Two electrons in a triple well, in one dimension

Two electrons (ħ = m = 1) move in the continuum on the whole line, in the potential v(x) = −4 exp(−(x + 2)²) − 4 exp(−x²) − 4 exp(−(x − 2)²). They have the softened Coulomb repulsion w(r) = 2/√(r² + 0.25). E is the lowest singlet, and E′ the lowest triplet.

Bounds, including those on v, orbital energies and Onsager's cost, are rounded outwards (lower ones down, upper ones up). Gaps come from the printed numbers.

Cutting the line at ±6 with Neumann conditions can only lower E, and v ≥ −0.001 outside. With one or two electrons out there, their repulsion dropped and the rest bounded as below, the energy is at least −3.449 − 0.001 = −3.450 or −2 × 0.001 = −0.002. So a lower bound for |x| < 6 holds on the whole line, up to −3.450.

Inside the cuts, orbitals 1 to 5 have energies of at least −3.449, −3.084, −2.682, −1.539, −0.766. Dropping w gives E ≥ −2 × 3.449 = −6.898.

Onsager: w is positive definite, so the two electrons with countercharges 0.5, 0.6 and 0.5 at −2, 0 and 2 have energy ≥ 0, self-terms included. In place of their repulsion, v gains 0.5w(|x + 2|) + 0.6w(|x|) + 0.5w(|x − 2|), at a cost of ½(2 + 0.5² + 0.6² + 0.5²)w(0) + 0.6w(2) + 0.25w(4) ≤ 6.427. The new levels inside the cuts give E ≥ −2 × 0.807 − 6.427 = −8.041, worse than dropping w.

A preliminary trial state gives E ≤ −5.75. Bazley's inequality w ≥ P[P(w + c)⁻¹P]⁻¹P − c holds for any projection P and shift c > 0. If P keeps the orbital products with energy under the cutoff −5.75 + c, all others stay at or above −5.75, and a finite matrix gives the bound. For the orbitals (1,1) alone, ⟨w⟩ ≈ 1.946 would become 1/0.2718 − 2 ≈ 1.679 at c = 2. The cutoff −3.75 keeps eleven singlets and gives −5.759. The final trial state's main configurations in the first eight orbitals have these uncertified weights.
orbitals | energy | in that matrix's lowest state | in the final trial state
(1,1) | −2 × 3.449 = −6.898 | 0.4547 | 0.4538
(2,2) | −2 × 3.084 = −6.168 | 0.3206 | 0.3210
(1,3) | −3.449 − 2.682 = −6.131 | 0.2222 | 0.2227
(3,3) | −2 × 2.682 = −5.364 | 0.0017 | 0.0017
(1,5) | −3.449 − 0.766 = −4.215 | 0.0007 | 0.0007
all others | – | 0.0001 | 0.0001

Rayleigh–Ritz with walls at ±6 gives upper bounds, and gaps are relative to w's effect, 1.14.
c | cutoff | Neumann states | lower | upper | gap | time
2 | −3.75 | 11 | −5.75887 | −5.75846 | 0.036% | 30 ms
5 | −0.75 | 39 | −5.758764 | −5.758709 | 0.0048% | 30 ms
10 | 4.25 | 101 | −5.758750 | −5.758736 | 0.0012% | 50 ms
At the fixed cutoff −0.75, c = 0.25 gives −5.758903, c = 2.5 gives −5.758797, c = 5 gives −5.758764 and c = 5.5 gives only the omitted states' −0.75 − 5.5 = −6.25. Altogether −5.758750 ≤ E ≤ −5.758736.

The same method encloses the other state.
state | bound without w (inside the cuts) | main orbitals and weight | lower | upper | minus E
lowest triplet | −6.533 | (1,2), 88% | −5.7443546 | −5.7443520 | [0.0143814, 0.0143980]

Other repulsions give:
w | E | E′ − E
0.2/√(r² + 0.25) | [−6.71365, −6.71364] | [0.27214, 0.27217]
0.5/√(r² + 0.25) | [−6.47812, −6.47811] | [0.16672, 0.16674]
1/√(r² + 0.25) | [−6.17907, −6.17906] | [0.07026, 0.07028]
3/√(r² + 0.25) | [−5.41956, −5.41955] | [0.00372, 0.00375]